Frustrated O(4) quantum rotors on the hyperkagome lattice

Each site of the infinite hyperkagome lattice (corner-sharing triangles in three dimensions) has a unit vector n with 4 components, whose squared angular momentum L² has levels l(l + 2). A site has 4 neighbours.
H = ½ Σ L_i² + 2 Σ_⟨ij⟩ n_i·n_j.
Bound the ground-state energy per site, e.

Bounds are rounded outwards (lower ones down, upper ones up). Gaps come from the printed bounds.

Write the coupling as −4n·γn, where the matrix γ has −1/4 on bonds. Since (Σ n)² ≥ 0 on each triangle, −1 ≤ γ ≤ 1/2, and dropping L² gives e ≥ −2. Next give each bond the share |γ_ij| of its ends' kinetic energy. Its ground state is rotation invariant, and there it is |γ_ij| times the pendulum L² − 8 cos θ, with cos θ = −n_i·n_j, which is tridiagonal on the zonal harmonics C_l, since cos θ C_l = ((l + 2)C_(l+1) + l C_(l−1))/(2l + 2). Its off-diagonal entries are negative, so putting any positive numbers in place of the C_l bounds it by the least ratio of a row's value to its C_l. Successive ratios C_l/C_(l−1) = 0.417, 0.256, 0.171, 0.142, 1, 1, … give at least −3.337. The shares add up to ½ per site, so e ≥ −1.669.

Completing a square gives L_i² ≥ div F_i − F_i² for any tangent field F_i. For a matrix B = b(γ), let F_i be the part of (Bn)_i tangent to the sphere, and s = n_i·(Bn)_i. Then L_i² ≥ 3(B_ii − s) + s² − (Bn)_i², and s² − 3s ≥ −9/4. What is left of H is a quadratic form in unit vectors, which its extreme eigenvalue bounds, so
e ≥ (3/2) tr b − 9/8 − ½ max(b² + 8γ),
with the trace taken per site and the maximum over −1 ≤ γ ≤ 1/2. Closed walks give tr γ² = 4/4² = 1/4, tr γ³ = −4/4³ = −1/16, tr γ⁴ = 28/4⁴, tr γ⁵ = −60/4⁵ and tr γ⁶ = 260/4⁶, while tr γ = 0.
b = 1.99 − 1.66γ has tr b = 1.99 and b² + 8γ = 3.9601 + 1.3932γ + 2.7556γ² ≤ 5.346, so e ≥ −0.813.
b = 2.16 − 2.01γ − 0.68γ² has tr b = 1.99 and b² + 8γ = 4.6656 − 0.6832γ + 1.1025γ² + 2.7336γ³ + 0.4624γ⁴ ≤ 4.971, so e ≥ −0.626.
b = 2.2 − 1.92γ − 0.95γ² − 0.42γ³ has tr b = 1.98875 and b² + 8γ = 4.84 − 0.448γ − 0.4936γ² + 1.8γ³ + 2.5153γ⁴ + 0.798γ⁵ + 0.1764γ⁶ ≤ 4.903, so e ≥ −0.594.
The spherical model's b = √(4.803 − 8γ) has tr b ≥ 1.9703 by Gauss quadrature, so e ≥ −0.572.

From above, independent rotors with |ψ|² = exp(κ cos θ), about axes that sum to zero on each triangle, have ⟨cos θ⟩ = m(κ) = I₂(κ)/I₁(κ) and energy (3/8)κm − 2m². At κ = 2, m = 0.4331 and e ≤ −0.050. Let |ψ|² be the distribution of the directions of Gaussian vectors, each component with covariance R = (4 + 1.5 − 8γ)^(−1/2). Their correlation ρ ≤ −0.18609 across bonds gives ⟨n_i·n_j⟩ = (9π/32)ρ ₂F₁(½, ½; 3; ρ²) ≤ −0.16490. The kinetic energy is ⅛ of the Fisher information under rotations, which forgetting the lengths can't raise. So it is at most (3/2)(R_ii (R⁻¹)_ii − 1) ≤ 0.27424, and e ≤ 0.27424 − 4 × 0.16490 ≤ −0.385.

The table collects the lower bounds, by the degree of b. Gaps to −0.385 are relative to the best trial state's |e|, 0.385.
method | e ≥ | gap | seconds
single bonds | −1.669 | 334% | –
degree 1 | −0.813 | 111% | 0.005
degree 2 | −0.626 | 63% | 0.008
degree 3 | −0.594 | 54% | 0.01
degree 5 | −0.575 | 49% | 0.02
degree 8 | −0.572 | 49% | 0.05
square root | −0.572 | 49% | 0.08
So −0.572 ≤ e ≤ −0.385. Second-order perturbation theory gives −(2 × 4)/12 ≈ −0.667, below the proved floor.

With N components, the coupling scaled as N(N − 1), and the better lower bound's gap relative to the size of the upper bound:
N | factor | e ≥ (bonds) | e ≥ (square root) | e ≤ | state | gap
2 | 1/6 | −0.298 | −0.120 | −0.052 | Gaussian | 131%
3 | 1/2 | −0.855 | −0.307 | −0.179 | Gaussian | 72%
5 | 5/3 | −2.744 | −0.915 | −0.669 | Gaussian | 37%
9 | 6 | −9.65 | −3.08 | −2.59 | Gaussian | 19%
16 | 20 | −31.76 | −9.89 | −8.99 | Gaussian | 10%
32 | 248/3 | −130.22 | −39.99 | −38.12 | Gaussian | 4.9%